Freezing one spin at a time: a lower bound for a 16-site piece of the square lattice in the Hubbard model

The sites, with one orbital each, lie on a square grid:

 1   2   3   4   5
 6   7   8   9  10
        11  12  13  14
                15  16

The 22 nearest-neighbour bonds are 1–2–3–4–5, 6–7–8–9–10, 11–12–13–14, 15–16, 1–6, 2–7, 3–8, 4–9, 5–10, 8–11, 9–12, 10–13, 13–15 and 14–16. The Hamiltonian is H = −t Σ hᵢⱼ + U Σ nᵢ↑nᵢ↓, where hᵢⱼ = Σσ (c†ᵢσ cⱼσ + h.c.) hops along a bond. Here t = 1 and U = 8, so energies are in units of t.

We bound E₀, the lowest energy of this finite lattice model with 14 electrons, from below using only 16×16 matrices.

Bounds are rounded outwards (lower ones down, upper ones up), unless marked “about”. Gaps and percentages come from the printed numbers.

The one-electron levels are ±3.038, ±2.389, ±1.881, ±1.438, ±1.087, ±0.463, ±0.248 and 0 (twice), so 14 free electrons close a shell below a gap of 0.248. Minimizing the one-body part and the interaction separately gives about −21.09. From above, the best determinant found, with Sᶻ = 2, gives −7.362 and a matrix-product state of bond dimension 200 gives E₀ ≤ −9.551, a correlation energy of 2.189.

Every multiplet has a state with seven electrons of each spin. Write H = H↑ + H↓, where H↑ has the up spins' one-body terms and half of the interaction. The down electrons don't move in H↑ (a Falicov–Kimball model), so its minimum is found by freezing them on seven sites, raising those by 4, and filling the lowest seven levels. H↓ has the same minimum. There are 11,440 patterns, in 8,437 symmetry classes, and all were bounded in interval arithmetic in 0.7 s. These are the lowest eight and the highest two. A bond is cut if just one of its ends holds a frozen electron.

frozen on | equivalent patterns | bonds cut | moving electrons there | energy ≥
{2, 5, 6, 7, 11, 14, 15} | 1 | 12 | 0.42 | −5.9752
{1, 4, 5, 6, 11, 14, 15} | 1 | 11 | 0.37 | −5.9748
{1, 2, 5, 7, 11, 14, 15} | 1 | 12 | 0.42 | −5.9706
{1, 5, 6, 7, 11, 14, 15} | 1 | 11 | 0.37 | −5.9477
{1, 5, 7, 11, 14, 15, 16} | 1 | 11 | 0.36 | −5.9307
{2, 4, 5, 6, 11, 14, 15} | 1 | 14 | 0.43 | −5.9045
{1, 3, 5, 7, 11, 14, 16} | 2 | 14 | 0.43 | −5.8897
{1, 5, 7, 9, 11, 14, 16} | 2 | 15 | 0.45 | −5.8830
{2, 3, 4, 7, 8, 9, 13} | 1 | 10 | 0.43 | −4.3744
{2, 3, 4, 7, 8, 13, 14} | 2 | 10 | 0.45 | −4.3701

With {2, 5, 6, 7, 11, 14, 15} frozen, the filled levels are −2.674, −1.634, −0.639, −0.509, −0.435, −0.054 and −0.028, and the next is 1.217. Before rounding, the filled levels add up to the table's first energy, so E₀ ≥ 2×(−5.9752) = −11.9504. That closes 79% of the distance from −21.09 to the upper bound and leaves 110% of the correlation energy.

Nothing yet makes the frozen and the moving electrons share one density, as the two spins do at Sᶻ = 0 in any multiplet. Adding Σ wᵢ(nᵢ↑ − nᵢ↓) to H↑ and subtracting it from H↓ leaves H unchanged, and keeps the halves mirror images. A moving electron now pays wᵢ and a frozen one −wᵢ. The table gives mean densities per spin and site for the pattern above, each rounded on its own, and tuned values of w, with w₁ = 0.

equivalent sites | frozen | moving | trial state | w
1 | 0 | 0.89 | 0.46 | 0
2 | 1 | 0.08 | 0.44 | 0.06
3 | 0 | 0.65 | 0.40 | 0.06
4 | 0 | 0.70 | 0.40 | 0.06
5 | 1 | 0.06 | 0.45 | −0.01
6 | 1 | 0.05 | 0.46 | 0
7 | 1 | 0.05 | 0.43 | 0.05
8 | 0 | 0.72 | 0.38 | 0.11
9 | 0 | 0.61 | 0.42 | 0.1
10 | 0 | 0.72 | 0.43 | 0.05
11 | 1 | 0.06 | 0.45 | 0
12 | 0 | 0.72 | 0.42 | 0.06
13 | 0 | 0.67 | 0.42 | 0.13
14, 15 | 1 | 0.07 | 0.48 | −0.01
16 | 0 | 0.90 | 0.48 | 0.01

lowest patterns now | bonds cut | filled levels' sum ≥ | Σw over the pattern | energy ≥
{5, 8, 9, 12, 13, 14, 16} | 11 | −5.2893 | 0.39 | −5.6793
{2, 3, 6, 7, 9, 11, 16} | 13 | −5.3992 | 0.28 | −5.6792
{1, 4, 6, 9, 10, 11, 16} | 12 | −5.4572 | 0.22 | −5.6772
{2, 3, 6, 12, 13, 14, 16} | 11 | −5.3657 | 0.31 | −5.6757
{1, 6, 9, 10, 11, 13, 16} | 13 | −5.3853 | 0.29 | −5.6753
{1, 2, 5, 7, 10, 11, 12} | 10 | −5.4630 | 0.21 | −5.6730

So E₀ ≥ 2×(−5.6793) = −11.3586, and the gap shrinks by 25%, to 83% of the correlation energy. For other U and electron numbers N the same steps give:

U | N | a lowest pattern at w = 0 | bonds cut | E₀ ≥ | with tuned w | E₀ ≤ (determinant)
−4 | 14 | {2, 4, 6, 8, 10, 12, 16} | 20 | −40.123 | −39.859 | −36.787
0.5 | 14 | {1, 5, 7, 9, 11, 14, 15} | 17 | −19.916 | −19.636 | −19.487
2 | 14 | {1, 5, 7, 9, 11, 14, 15} | 17 | −17.156 | −16.666 | −15.079
4 | 14 | {1, 5, 7, 9, 11, 14, 15} | 17 | −14.605 | −14.084 | −11.027
16 | 14 | {1, 5, 6, 11, 14, 15, 16} | 8 | −10.341 | −9.657 | −5.804
8 | 8 | {1, 6, 14, 16} | 4 | −15.434 | −14.888 | −11.481
8 | 10 | {1, 11, 14, 15, 16} | 6 | −15.541 | −14.870 | −10.727
8 | 12 | {1, 5, 6, 10, 14, 16} | 7 | −14.331 | −13.633 | −9.382
8 | 16 | {2, 4, 6, 8, 10, 12, 14, 15} | 22 | −8.613 | −8.613 | −5.242
8 | 18 | {1, 3, 4, 8, 9, 10, 12, 13, 16} | 12 | 4.049 | 4.641 | 8.638
8 | 20 | {2, 3, 4, 7, 8, 9, 11, 12, 13, 14} | 7 | 17.669 | 18.367 | 22.643